Ground-state energy of a 3:1:1 mixture of point ions with Z = 1, 2 and 12 in 2 dimensions

Classical point ions of the species P, Q and R, with charges Z = 1, 2 and 12, fill a plane in the proportions 3:1:1. The pair energy is Z_i Z_j/r. A rigid background of charge density −1 neutralizes them, so a formula unit takes the area 17. Bound E₀, the infimum of the energy per formula unit P₃QR over all periodic arrangements, with any cell.

Bounds are rounded outwards (lower ones down, upper ones up). Gaps and other differences come from the printed bounds.

Write 1/r = ∫ exp(−τr²) dτ/√(πτ). Each Gaussian is nonnegative and so is its transform, so it contributes at least the larger of 0 and ½[17π/τ − 151], from the mean density and ΣZ² = 151, before the background removes the first term. They cross at τ = (17/151)π. Integrating gives Onsager's smearing bound, E₀ ≥ −2 × 151 × √(17/151) ≥ −101.34.

Neutral crystals can coexist as thick slabs, and their energies add. The table gives Ewald energies per particle. It has the pure crystals and the best compounds tried (overall or for this composition), whose free parameters are tuned within a range.
formula | structure type | if unmixed | change | value, at most
P | triangular | – | – | −1.96051
Q | triangular | – | – | −5.54517
R | triangular | – | – | −81.49711
P₂R | centred honeycomb | −28.47271 | −0.22 | −28.69630
P₂R | double rows (b/a = 2) | −28.47271 | −0.22 | −28.69598
Q₂R | double rows (b/a = 2.41) | −30.86248 | −0.24 | −31.09831
P₄R | squares in squares | −17.86783 | −0.22 | −18.08589
Q₄R | squares in squares | −20.73556 | −0.19 | −20.92431
P₆R | triangles in triangles | −13.32288 | −0.23 | −13.54976
Q₆R | triangles in triangles | −16.39545 | −0.15 | −16.54351
The lowest combination with the right composition is (1/2) Q₂R + (1/2) P₆R, with E ≤ −94.0716. Here Q₂R is c2mm with a = 3.648 and b/a = 2.405, Q at (0, 0.287), R at (0, 0). Here P₆R is p6mm with a = 4.559, R at (0, 0), P at (0.422, 0.844).

More generally, replace each pair energy by a smooth h_ij(r) that is no larger. If the matrix of Fourier transforms ĥ_ij(k) is positive semidefinite, the sum of h over all pairs and self-pairs is a sum of squares over k, so keeping k = 0 alone gives E₀ ≥ [Σ n_i n_j ∫(h_ij − v_ij)/17 − Σ n_i h_ii(0)]/2, where n = 3, 1, 1 and v_ij is the true pair energy. A semidefinite program takes h_ij as a Gaussian-smoothed pair energy plus a polynomial in r² times a Gaussian, and interval arithmetic verifies it. Its dual is the relaxed optimum, a set of neighbour shells (uncertified, and counted only above 0.02 neighbours) that no crystal need have. The table has the nearest shell of the pairs with R. Gaps are relative to the size of the upper bound.
method | R around P | R around Q | R around R | lower bound | gap | seconds (per Gaussian width)
Gaussians | – | – | – | −101.34 | 7.7% | –
degree 3 | 2.71 at 2.56 | 7.09 at 3.02 | – | −94.399 | 0.35% | 1.1
degree 7 | 2.54 at 2.39 | 3.03 at 2.64 | 917 at 5.09 | −94.184 | 0.12% | 1.7
degree 15 | 2.48 at 2.37 | 3 at 2.62 | 0.77 at 3.90 | −94.1662 | 0.10% | 3.3
degree 25 | 2.4 at 2.36 | 3.02 at 2.62 | 0.71 at 3.84 | −94.1610 | 0.095% | 11
So −94.1610 ≤ E₀ ≤ −94.0716. For comparison, Q₂R has 2 Q around Q at 1.94, 1 R around Q at 2.52 and 2 R around R at 3.65; P₆R has 2 P around P at 1.21, 2 R around P at 2.36 and 6 R around R at 4.56.

Do the species mix? For one species with Z = 1 at density 1, the same method proves an energy ε of at least −1.9605158 per particle. By scaling, a fully separated state, whatever its crystals, has E ≥ Σ n Z^(3/2) ε ≥ −92.9239, and the pure crystals above give E ≤ −92.9238. The combination above is lower, so mixing saves between 1.1477 and 1.2372 per formula unit.